Exact dimer ground states of a spin-1 chain with one dimer and a lone spin per cell

Each cell n ∈ ℤ has spins aₙ, bₙ and cₙ of length 1 (ħ = 1), in that order. With Tₙ = aₙ + bₙ,

H = D + λV, D = Σₙ 0.5 Tₙ², V = Σₙ [aₙ·Tₙ₊₁ + cₙ·Tₙ₊₁ + 2 aₙ₊₁·Tₙ].

Singlets on these dimers have energy 0. Bracket the range −λ₋ ≤ λ ≤ λ₊ in which no state is lower.

Bounds are rounded outwards (lower ones down, upper ones up), but values after ≈ are rounded to the nearest. Percentages come from the printed bounds.

If C is a spin, or a sum of spins, outside a dimer of total spin T, and has length at most ℓ, then −r T²/2 ≤ C·T ≤ ℓ T²/2, with r = 1 for ℓ = ½ and ℓ + 1 otherwise, the triplet being the worst case. H ≥ 0 as long as each dimer's term in D pays for its terms in λV.

For λ > 0, the terms of V, grouped by dimer, obey (aₙ₋₁ + cₙ₋₁ + aₙ₊₁)·Tₙ + aₙ₊₁·Tₙ ≥ −(4 + 2) Tₙ²/2, so λ₊ ≥ 1/6. H is also the sum of the translates of

0.3 T₂² + 0.2 T₃² + λ[a₂·T₃ + 0.5 c₁·T₂ + 0.5 c₂·T₃ + 2 a₃·T₂],

which on c₁…b₃ first turns negative at |λ| = 0.1775 for total spin 0, 0.1738 for 1, 0.1988 for 2 and 0.2417 for 3 (and no sooner for any other), so λ₊ ≥ 0.173.

Any state with ⟨λV⟩ < 0 wins once |λ| > ⟨D⟩/|⟨V⟩|. Trial states that gained little or nothing are left out. As a product state that repeats every two cells, couple c₁ + a₃ (spin 2) with b₂ to total spin 1, pointing up, so that, for example, ⟨c₁·b₂⟩ = −3/2, ⟨cᶻ₁⟩ = 3/4 and ⟨bᶻ₂⟩ = −1/2; likewise c₂ + a₄ with b₃, pointing down. Per cell this has ⟨D⟩ = 19/8 and ⟨V⟩ = −57/8, so λ₊ ≤ 1/3. The best state of a finite run, with singlets and unpolarized lone spins elsewhere, gives λ₊ ≤ 0.3322 on a₁…b₂ (total spin 0), 0.2757 on c₁…b₃ (1) and 0.2558 on a₁…b₃ (1). Matrix-product states of bond dimension χ give λ₊ ≤ 0.8218/3.5547 ≤ 0.2312 (χ = 8), 0.5502/2.4522 ≤ 0.2244 (χ = 16) and 0.5476/2.4478 ≤ 0.2238 (χ = 32). Sharing each term among its copies in a cluster, equally or optimally, gives these lower bounds on λ₊:

best cluster tried of each length | equal shares | optimized | short of 0.2238 by | time
a₁…b₂ | 0.166 | 0.168 | 25% | 0.04 s
c₁…b₃ | 0.169 | 0.173 | 23% | 0.08 s
a₁…a₃ | 0.148 | 0.190 | 15% | 0.2 s
a₁…b₃ | 0.170 | 0.202 | 9.7% | 3 s

So 0.202 ≤ λ₊ ≤ 0.2238. The lower bound comes from the row a₁…b₃, and the upper from the state with χ = 32, by separate certificates that are not printed.

For λ < 0, the terms of −V, grouped by dimer, obey −(aₙ₋₁ + cₙ₋₁ + aₙ₊₁)·Tₙ − aₙ₊₁·Tₙ ≥ −(3 + 1) Tₙ²/2, so λ₋ ≥ 1/4. H is also the sum of the translates of

0.25 T₁² + 0.25 T₂² + λ[a₁·T₂ + c₁·T₂ + 2 a₂·T₁],

which on a₁…b₂ first turns negative at |λ| = 0.3478 for total spin 1, 0.2623 for 2, 0.2974 for 3 and 0.3437 for 4 (and no sooner for any other), so λ₋ ≥ 0.262.

As a product state that repeats every cell, point a₁, b₁, c₁ up. Per cell this has ⟨D⟩ = 3 and ⟨V⟩ = 8, so λ₋ ≤ 3/8 ≈ 0.3750. Finite runs give λ₋ ≤ 0.3694 on a₁…b₃ (total spin 3). Matrix-product states give λ₋ ≤ 2.5713/7.0907 ≤ 0.3627 (χ = 1), 2.0065/5.8849 ≤ 0.341 (χ = 4), 1.0078/3.3625 ≤ 0.2998 (χ = 8) and 0.7023/2.4100 ≤ 0.2915 (χ = 16). Clusters give these lower bounds on λ₋:

best cluster tried of each length | equal shares | optimized | short of 0.2915 by | time
a₁…b₂ | 0.262 | 0.262 | 10% | 0.03 s
c₁…b₃ | 0.254 | 0.265 | 9.1% | 0.04 s
b₁…b₃ | 0.254 | 0.265 | 9.1% | 0.1 s
a₁…b₃ | 0.246 | 0.281 | 3.6% | 3 s

So 0.281 ≤ λ₋ ≤ 0.2915. The lower bound comes from the row a₁…b₃, and the upper from the state with χ = 16, by separate certificates that are not printed.